Closed-form bounds for a C₂₂H₁₆ hydrocarbon with four hexagons in the Hubbard model

The molecule is C₂₂H₁₆, with the SMILES C=Cc1ccc2cc3cc(-c4ccccc4)ccc3cc2c1. Its 22 carbons, numbered in that order, have one π orbital each, and the 25 bonds are 1–2–…–16, 17–18–19–20–21–22, 3–22, 6–21, 8–19, 10–17 and 11–16. The Hamiltonian is H = −t Σ hᵢⱼ + U Σ nᵢ↑nᵢ↓, where hᵢⱼ = Σσ (c†ᵢσ cⱼσ + h.c.) hops along a bond. Here t = 1 and U = 8, so energies are in units of t.

We bracket E₀, the lowest energy of this finite lattice model with 22 π electrons, from the bond graph and its spectrum. Working figures are rounded, while bounds come from interval arithmetic.

Bounds are rounded outwards (lower ones down, upper ones up), and working figures to the nearest. Gaps and percentages come from the printed bounds.

The graph is bipartite, with the 11 atoms 1, 3, 5, 7, 9, 11, 13, 15, 17, 19 and 21 on one sublattice and 11 on the other, so by Lieb's theorem the ground state has spin 0. Its adjacency matrix A has no zero eigenvalues, and the eigenvalues are ±x, where y = x² solves y¹¹ − 25y¹⁰ + 265y⁹ − … − 64 = 0. So x = 2.45724, 2.23377, 1.99510, 1.65529, 1.45218, 1.28952, 1.08404, 1, 0.78257, 0.74368 and 0.37356. Dropping the repulsion gives E₀ ≥ −2Σx ≥ −30.134.

At half filling the repulsion equals 4Σ(nᵢ − 1)². Give each atom all of its repulsion and half of each hop. Its d neighbours act as one orbital with hopping √d/2, so that star's lowest energy is 2 − √(4 + d). With one of degree 1, 14 of degree 2 and seven of degree 3, E₀ ≥ −0.2361 − 14×0.4495 − 7×0.6458 = −11.0497.

Langer and Mattis's bound splits H − 44 by spin, into two copies of Tσ + 2Σsᵢ(nᵢσ − ½), where Tσ is one spin's hopping and sᵢ = 2nᵢ,−σ − 1 = ±1 is conserved. With s the diagonal matrix of those signs, each is at least −½tr√(A² + 4 − 2(As + sA)). Changing sign on one sublattice reverses only the last term, so by concavity it can be dropped:
E₀ ≥ 44 − tr√(A² + 4) ≈ 44 − 2(3.16828 + 2.99829 + 2.82496 + 2.59615 + 2.47160 + 2.37968 + 2.27489 + 2.23607 + 2.14765 + 2.13379 + 2.03459) = −10.53190, and the certified bound is E₀ ≥ −10.532.

Counting closed walks avoids the eigenvalues. From tr A² = 50, Jensen's inequality gives E₀ ≥ 44 − 22√(25/11 + 4) ≥ −11.100. The graph has 25 bonds, 35 two-bond paths, 48 three-bond paths, seven three-armed stars and four 6-cycles, so tr A⁴ = 2×25 + 4×35 = 190 and tr A⁶ = 2×25 + 12×35 + 6×48 + 12×7 + 12×4 = 890. The Gauss rule with these moments of y = x² has nodes at the roots of y² − 6y + 5, 1.000 and 5.000, with weights 15.000 and 7.000. It can only overestimate √(y + 4), whose fourth derivative is negative, so E₀ ≥ −10.542, which recovers 98% of the 0.568 that Jensen lost.

For upper bounds, let the two spins fill the negative levels of −A with opposite staggered potentials ±Δ. At Δ = 3.7, with ω = √(x² + Δ²), each eigenvalue ±x contributes −x²/ω to the hopping energy and Δ/ω to the total staggered moment.

x | eigenvalues | ω | x²/ω | Δ/ω
2.45724 | 2 | 4.4416 | 1.3594 | 0.8330
2.23377 | 2 | 4.3220 | 1.1545 | 0.8561
1.99510 | 2 | 4.2036 | 0.9469 | 0.8802
1.65529 | 2 | 4.0534 | 0.6760 | 0.9128
1.45218 | 2 | 3.9748 | 0.5305 | 0.9309
1.28952 | 2 | 3.9183 | 0.4244 | 0.9443
1.08404 | 2 | 3.8555 | 0.3048 | 0.9597
1.00000 | 2 | 3.8328 | 0.2609 | 0.9654
0.78257 | 2 | 3.7819 | 0.1619 | 0.9783
0.74368 | 2 | 3.7740 | 0.1465 | 0.9804
0.37356 | 2 | 3.7188 | 0.0375 | 0.9949

The hopping energy is −12.0066, and the moment per atom is m = 0.93055. Each atom's double occupancy is (1 − mᵢ²)/4, and uneven moments only lower the total, so this spin-density wave's repulsion is at most 44(1 − m²) ≈ 5.8994, and E₀ ≤ −6.107. A self-consistent unrestricted determinant reaches −6.117, with |n↑ − n↓| = 0.97 (1), 0.94 (2, 4, 5, 7, 9, 12, 13, 14, 15, 16, 17, 18, 20, 22) and 0.91 (3, 6, 8, 10, 11, 19, 21) on the atoms in brackets.

A product of singlets puts the six-electron ground state on the hexagons {3, 4, 5, 6, 21, 22}, {8, 9, 10, 17, 18, 19} and {11, 12, 13, 14, 15, 16} (at most −2.0481 each) and the two-electron one on 1–2 (4 − √20 = −0.4721), and leaves one electron on each of atoms 7 and 20. The other six bonds average to zero, so E₀ ≤ −6.616.

With the product of singlets, −10.532 ≤ E₀ ≤ −6.616, a gap of 59% of that state's binding energy from separate atoms. Redoing the closed-form constructions at other U, with Δ retuned (to 0, the free determinant, for U ≤ 2), gives:

U | E₀ ≥ | ≤ spin-density wave | ≤ product of singlets | gap to the best of these
0.5 | −27.549 | −27.383 | −23.591 | 0.61%
1 | −25.277 | −24.633 | −21.364 | 2.6%
2 | −21.525 | −19.133 | −17.464 | 13%
4 | −16.267 | −11.486 | −11.834 | 37%
16 | −5.925 | −3.106 | −3.427 | 73%